Two bosons and an impurity in a one-dimensional trap

Two identical bosons A of mass 1 and an atom B of mass 4 move on a continuous line, each in a harmonic trap with ħ = ω = 1. Pairs repel by gδ(x − x′), with g(AA) = 1 and g(AB) = 5. E is the lowest level of even parity of the internal motion, without the centre of mass's ½.

Bounds are rounded outwards (lower ones down, upper ones up). Gaps come from the printed numbers.

In mass-scaled coordinates this is a plane oscillator, where a pair of reduced mass μ makes a δ line of strength γ = g√μ: 1√(1/2) = 0.70711 for AA and 5√(4/5) = 4.4721 for AB. Each ordering fills a wedge of angle φ, with cos²φ = (1/2) × (4/5)/1² = 2/5 (50.768°) for AAB and cos²φ = (4/5) × (4/5)/4² = 1/25 (78.463°) for ABA. Free levels are 1, 3, 3, 5, 5, 5, 7, 7, …, and hard cores on all three pairs give 1 + 180°/78.463° in ABA, so 1 ≤ E ≤ 3.295.

In the free state with (0, 0) quanta along and across AA, √π V = 0.70711 + 2 × 4.4721 ≈ 9.651, so first order estimates 1 + 9.651/√π = 6.445, beyond even the hard-core value.

Weinstein weakens each line by letting it act on only n Hermite modes. With G their free resolvent, each negative eigenvalue of 1/γ + G(ε) is a level lifted above ε. Take ε = 2.3 and the mode exp(−x²/2), which leaves 1.8 for the motion across. On one line G = Γ(−0.65)/2Γ(−0.15) = 0.26408. Between lines √π G = Σⱼ C(2j, j) 4⁻ʲ cos²ʲφ/(2j + 1 − ε):
AA and AB: −1/1.3 + (1/5)/0.7 + (3/50)/2.7 + (1/50)/4.7 + (7/1000)/6.7 + …, so the whole series gives G = −0.25703
AB and the other AB: −1/1.3 + (1/50)/0.7 + (3/5000)/2.7 + 2.00×10⁻⁵/4.7 + 7.00×10⁻⁷/6.7 + …, so G = −0.41774.
On AA and the normalized sum of the AB modes (whose coupling to AA gains √2), 1/γ + G = [[1.41421 + 0.26408, −0.36350], [−0.36350, 0.22361 + 0.26408 − 0.41774]], with eigenvalues −0.0084 and 1.76. Of one free level under 2.3, none can stay, so E ≥ 2.3. At 2.35, [[1.728, −0.323], [−0.323, 0.137]] lifts zero of one, too few.

Rayleigh–Ritz with polynomials in each wedge's polar coordinates gives upper bounds. Gaps are relative to the shift from 1, about 1.80.
n | trial functions | lower | upper | gap | time
1 | 6 | 2.30 | 2.96 | 37% | 60 ms
2 | 15 | 2.754 | 2.799 | 2.5% | 70 ms
4 | 45 | 2.7915 | 2.7981 | 0.37% | 70 ms
8 | 91 | 2.7965 | 2.7981 | 0.089% | 0.10 s
16 | 191 | 2.79765 | 2.79807 | 0.023% | 0.20 s
32 | 305 | 2.79794 | 2.79807 | 0.0072% | 0.49 s
So 2.79794 ≤ E ≤ 2.79807. Eight modes give 2.484 without AA (whose trial ⟨V⟩ is 0.179) and 1.306 without AB (whose trial ⟨V⟩ is 0.393).

The same methods enclose the other low levels of this symmetry.
level | free | bounds (lower at n = 8) | all cores hard
second | 3 | [3.258213, 3.258223] | 1 + 180°/50.768° ≈ 4.546 in AAB
third | 3 | [4.6734, 4.6785] | 3 + 180°/78.463° ≈ 5.294 in ABA
fourth | 5 | [5.234941, 5.234953] | 3 + 180°/50.768° ≈ 6.546 in AAB
fifth | 5 | [6.290383, 6.290388] | 5 + 180°/78.463° ≈ 7.294 in ABA
sixth | 5 | [6.573, 6.585] | 1 + 540°/78.463° ≈ 7.882 in ABA

Scaling all couplings:
g(AA), g(AB) | lower at n = 16 | upper
0.1, 0.5 | 1.460099 | 1.460135
0.5, 2.5 | 2.36463 | 2.36504
2, 10 | 3.10299 | 3.10321
10, 50 | 3.263709 | 3.263767